3-state Potts model on the kagome bilayer, with J₁, J₁′, J₂, J₃ and J₄

The infinite kagome bilayer consists of the integer points (x, y, z) with z = 0 or 1, and x and y not both even, with metric R² = x² + xy + y² + z². Each site has one of 3 colours s, and H = Σ J δ(sᵢ, sⱼ), counting each pair once, with couplings labelled by symmetry class.

class | R² | example | pairs per site
1 | 1 | (1,0,0) to (0,1,0), Δz = 0 | 2
1′ | 1 | (1,0,0) to (1,0,1), Δz = ±1 | 1/2
2 | 2 | (0,1,0) to (1,0,1) | 2
3 | 3 | (−1,0,0) to (0,1,0) | 2
4 | 4 | (−1,0,0) to (0,1,1), Δz = ±1 | 2

Bound the ground-state energy per site, E₀, for (J₁, J₁′, J₂, J₃, J₄) = (−10, 3, 3, 10, −2), (6, 7, −1, 2, 3) and (3, −3, 1, −2, 1).

With spatial averages P = ⟨δ(sᵢ, sⱼ)⟩, the energy per site is E = 2J₁P₁ + (1/2)J₁′P₁′ + 2J₂P₂ + 2J₃P₃ + 2J₄P₄. An inequality that holds in every state of a small cluster can be averaged over all the cluster's symmetry images. That makes it a linear constraint on these moments in any configuration, periodic or not. Below, a, b, c, … are the values on a cluster's sites, in order, and brackets give the classes of their pairs. Each step adds a constraint that the last optimum violates, and minimizes E again. The steps were picked from a wider search, with the final certificate known.

For (−10, 3, 3, 10, −2), E = −20P₁ + (3/2)P₁′ + 6P₂ + 20P₃ − 4P₄. Term by term, E ≥ −24 at the moments (P₁, P₁′, P₂, P₃, P₄) = (1, 0, 0, 0, 1).
On the triangle a (1,0,0), b (−1,1,0), c (0,1,0) [ac, bc in class 1; ab in 3], weights 1, 1, −1 give ⟨Σ N²⟩ = 3 − 4P₁ + 2P₃ ≥ 1, or L₁ = 1 − 2P₁ + P₃ ≥ 0. Here N is the total weight of the sites of one colour, and 3 integers with a given sum have the least Σ N² when as equal as possible. It was −1 at the last optimum; now linear programming gives E ≥ −14 at (1/2, 0, 0, 0, 1).
On the triangle a (−1,0,0), b (0,1,0), c (1,−1,1) [ab in 3; ac, bc in 4], weights 1, 1, −1 give ⟨Σ N²⟩ = 3 + 2P₃ − 4P₄ ≥ 1, or L₂ = 1 + P₃ − 2P₄ ≥ 0. It was −1; now E ≥ −12 at (1/2, 0, 0, 0, 1/2).
On a (1,0,0), b (0,1,0), c (1,1,0), d (1,0,1), e (0,1,1), with [ab] for δ(a, b), add these lines, whose means follow the arrows:
  2[de] + [ab] + [ac] + [bc] → 5P₁
  2([ad] + [be]) → 4P₁′
  2([ae] + [bd] + [cd] + [ce]) → 8P₂
Over 3⁵ states the least sum is 3, so L₃ = −3 + 5P₁ + 4P₁′ + 8P₂ ≥ 0. It was −1/2; now E ≥ −189/16 at (1/2, 1/8, 0, 0, 1/2).
On the tetrahedron a (0,−1,0), b (1,0,0), c (−1,1,0), d (1,0,1) [bd in 1′; ab, ac, bc in 3; ad, cd in 4], weights 1, 1, 1, −1 give ⟨Σ N²⟩ = 4 − 2P₁′ + 6P₃ − 4P₄ ≥ 1+1, or L₄ = 1 − P₁′ + 3P₃ − 2P₄ ≥ 0. It was −1/8; now E ≥ −93/8 at (1/2, 0, 1/16, 0, 1/2).
On a (1,0,0), b (0,1,0), c (1,1,0), d (1,0,1), e (0,1,1), f (1,1,1), add:
  [ab] + [ac] + [bc] + [de] + [df] + [ef] → 6P₁
  2([ad] + [be] + [cf]) → 6P₁′
  2([ae] + [af] + [bd] + [bf] + [cd] + [ce]) → 12P₂
Over 3⁶ states the least sum is 4, so L₅ = −2 + 3P₁ + 3P₁′ + 6P₂ ≥ 0. It was −1/8; now E ≥ −23/2 at (1/2, 0, 1/12, 0, 1/2).
The certificate is E + 23/2 = (23/2)L₁ + (1/2)L₂ + (3/2)L₄ + L₅ + (7/2)P₃, in which no term is negative. From above, a search of periodic cells suggests colour 1 at (1,0,0), (0,1,0), (1,1,0), (1,2,1), (0,3,1), (1,3,1); colour 2 at (1,2,0), (0,3,0), (1,3,0), (3,0,1), (2,1,1), (3,1,1); otherwise colour 3, with periods (2,2,0), (−2,4,0) (18-site cell). Per cell 18 of 36, 0 of 9, 9 of 36, 0 of 36 and 18 of 36 pairs are alike, and the moments are (1/2, 0, 1/4, 0, 1/2), so −23/2 ≤ E₀ ≤ −21/2. The gap, 1, comes from L₅ = 1. The search did not close it.
Relative to the ordering energy (a uniformly random configuration’s energy minus this one’s), 7/6 + 21/2 = 35/3, the gap went 116%, 30%, 13%, 11%, 9.6%, 8.6%, and dropping one constraint widens it to 99% (L₁), 11% (L₄) or 9.6% (L₅). Dropping just L₂ costs nothing. The simpler choice of colour 1 where 2y + z ≡ 2 mod 8; colour 2 for 0, 4, 6; otherwise colour 3 (12-site cell) has moments (5/6, 0, 0, 2/3, 0), so the certificate's nonzero terms are L₂ = 5/3, L₄ = 3, L₅ = 1/2 and P₃ = 2/3, and it lies (1/2)·(5/3) + (3/2)·3 + 1/2 + (7/2)·(2/3) = 49/6 above the lower bound.

For (6, 7, −1, 2, 3), E = 12P₁ + (7/2)P₁′ − 2P₂ + 4P₃ + 6P₄. With L₁ to L₅, E ≥ −2 at (0, 0, 1, 0, 0).
On (1,0,0), (−1,1,0), (0,1,1) [ac, bc in 2; ab in 3], weights 1, 1, −1 give ⟨Σ N²⟩ = 3 − 4P₂ + 2P₃ ≥ 1, or L₆ = 1 − 2P₂ + P₃ ≥ 0. It was −1; now E ≥ −1 at (0, 0, 1/2, 0, 0).
On the tetrahedron a (1,0,0), b (−1,1,0), c (0,−1,1), d (1,0,1) [ad in 1′; ab, cd in 3; ac, bc, bd in 4], unit weights give ⟨Σ N²⟩ = 4 + 2P₁′ + 4P₃ + 6P₄ ≥ 4+1+1, or L₇ = −1 + P₁′ + 2P₃ + 3P₄ ≥ 0. It was −1; now E ≥ 1/2 at (0, 0, 3/4, 1/2, 0).
On (1,0,0), (0,1,0), (1,1,1) [ab in 1; ac, bc in 2], weights 1, 1, −1 give ⟨Σ N²⟩ = 3 + 2P₁ − 4P₂ ≥ 1, or L₈ = 1 + P₁ − 2P₂ ≥ 0. It was −1/2; now E ≥ 1 at (0, 0, 1/2, 0, 1/3).
On a (1,−1,0), b (−1,0,0), c (0,1,0), d (−1,0,1), e (0,1,1) [bd, ce in 1′; ab, ac, bc, de in 3; ad, ae, be, cd in 4], unit weights give ⟨Σ N²⟩ = 5 + 4P₁′ + 8P₃ + 8P₄ ≥ 4+4+1, or L₉ = −1 + P₁′ + 2P₃ + 2P₄ ≥ 0. It was −1/3, but (0, 0, 1/2, 1/2, 0) still reaches 1.
On a (1,0,0), b (−1,1,0), c (0,1,0), d (1,0,1), e (−1,1,1), f (0,1,1), add:
  2([ac] + [bc] + [df] + [ef]) → 8P₁
  2([ad] + [be] + [cf]) → 6P₁′
  [af] + [bf] + [cd] + [ce] → 4P₂
  [ab] + [de] → 2P₃
  2([ae] + [bd]) → 4P₄
Over 3⁶ states the least sum is 4, so L₁₀ = −2 + 4P₁ + 3P₁′ + 2P₂ + P₃ + 2P₄ ≥ 0. It was −1/2; now E ≥ 13/10 at (0, 1/5, 1/2, 2/5, 0).
On a (1,0,0), b (0,1,0), c (1,1,0), d (1,0,1), e (0,1,1) [ab, ac, bc, de in 1; ad, be in 1′; ae, bd, cd, ce in 2], weights 1, 1, 1, −1, −1 give ⟨Σ N²⟩ = 5 + 8P₁ − 4P₁′ − 8P₂ ≥ 1, or L₁₁ = 1 + 2P₁ − P₁′ − 2P₂ ≥ 0. It was −1/5; now E ≥ 11/6 at (0, 1/3, 1/3, 1/3, 0).
The certificate is E − 11/6 = (7/6)L₉ + (5/3)L₁₀ + (8/3)L₁₁ + (1/3)P₄. Take colour 1 where 2x + y + 2z ≡ 1 mod 4; colour 2 for 0, 2; otherwise colour 3 (12-site cell). Per cell 0 of 24, 2 of 6, 8 of 24, 8 of 24 and 0 of 24 pairs are alike, which matches the optimum, so E₀ = 11/6.
Relative to the ordering energy, 47/6 − 11/6 = 6, the gap went 64%, 47%, 22%, 14%, 14%, 8.9%, 0, and dropping one constraint reopens it to 4.3% (L₉), 14% (L₁₀) or 8.9% (L₁₁). For general couplings the multipliers are (2J₂ + 8J₃ − J₁′)/6 on L₉, (J₁′ − 2J₂ − 2J₃)/3 on L₁₀, (J₁′ − 5J₂ − 2J₃)/3 on L₁₁, 2J₁ − 2J₁′ + 6J₂ + 4J₃ on P₁ and (2J₂ + 6J₄ − J₁′ − 4J₃)/3 on P₄. Varying J₃ alone, the proof holds for 2 ≤ J₃ ≤ 9/4. Above 9/4 the structure is beaten by colour 1 at (1,0,0), (0,1,1); colour 2 at (1,1,0), (1,0,1); otherwise colour 3, with periods (2,0,0), (0,2,0) (6-site cell), with moments (0, 0, 1/2, 0, 1/2).

For (3, −3, 1, −2, 1), E = 6P₁ − (3/2)P₁′ + 2P₂ − 4P₃ + 2P₄. With L₁ to L₁₁, E ≥ −11/2 at (0, 1, 0, 1, 0).
On (0,−1,0), (1,0,0), (1,0,1) [bc in 1′; ab in 3; ac in 4], weights 1, −1, 1 give ⟨Σ N²⟩ = 3 − 2P₁′ − 2P₃ + 2P₄ ≥ 1, or L₁₂ = 1 − P₁′ − P₃ + P₄ ≥ 0. It was −1; now E ≥ −29/8 at (0, 3/4, 0, 1, 3/4).
On the tetrahedron a (1,0,0), b (0,1,0), c (1,1,0), d (1,0,1) [ab, ac, bc in 1; ad in 1′; bd, cd in 2], unit weights give ⟨Σ N²⟩ = 4 + 6P₁ + 2P₁′ + 4P₂ ≥ 4+1+1, or L₁₃ = −1 + 3P₁ + P₁′ + 2P₂ ≥ 0. It was −1/4; now E ≥ −7/2 at (0, 1, 0, 1, 1).
The certificate is E + 7/2 = 2L₁₂ + (1/2)L₁₃ + (9/2)P₁ + P₂ + 2(1 − P₃). Take colour 1 where x − y ≡ 0 mod 3; colour 2 for 1; otherwise colour 3 (18-site cell). Per cell 0 of 36, 9 of 9, 0 of 36, 36 of 36 and 36 of 36 pairs are alike, which matches the optimum, so E₀ = −7/2.
Relative to the ordering energy, 3/2 + 7/2 = 5, the gap went 40%, 2.5%, 0, and dropping one constraint reopens it to 40% (L₁₂) or 2.5% (L₁₃). As P₄ = 1 + L₁₂ + L₁₃ − 3P₁ − 2P₂ − (1 − P₃), and P₄ ≤ 1 always, any configuration within ε of E₀ has 1 − 2ε ≤ P₄ ≤ 1.

The searches whose results were kept took 0.6 s.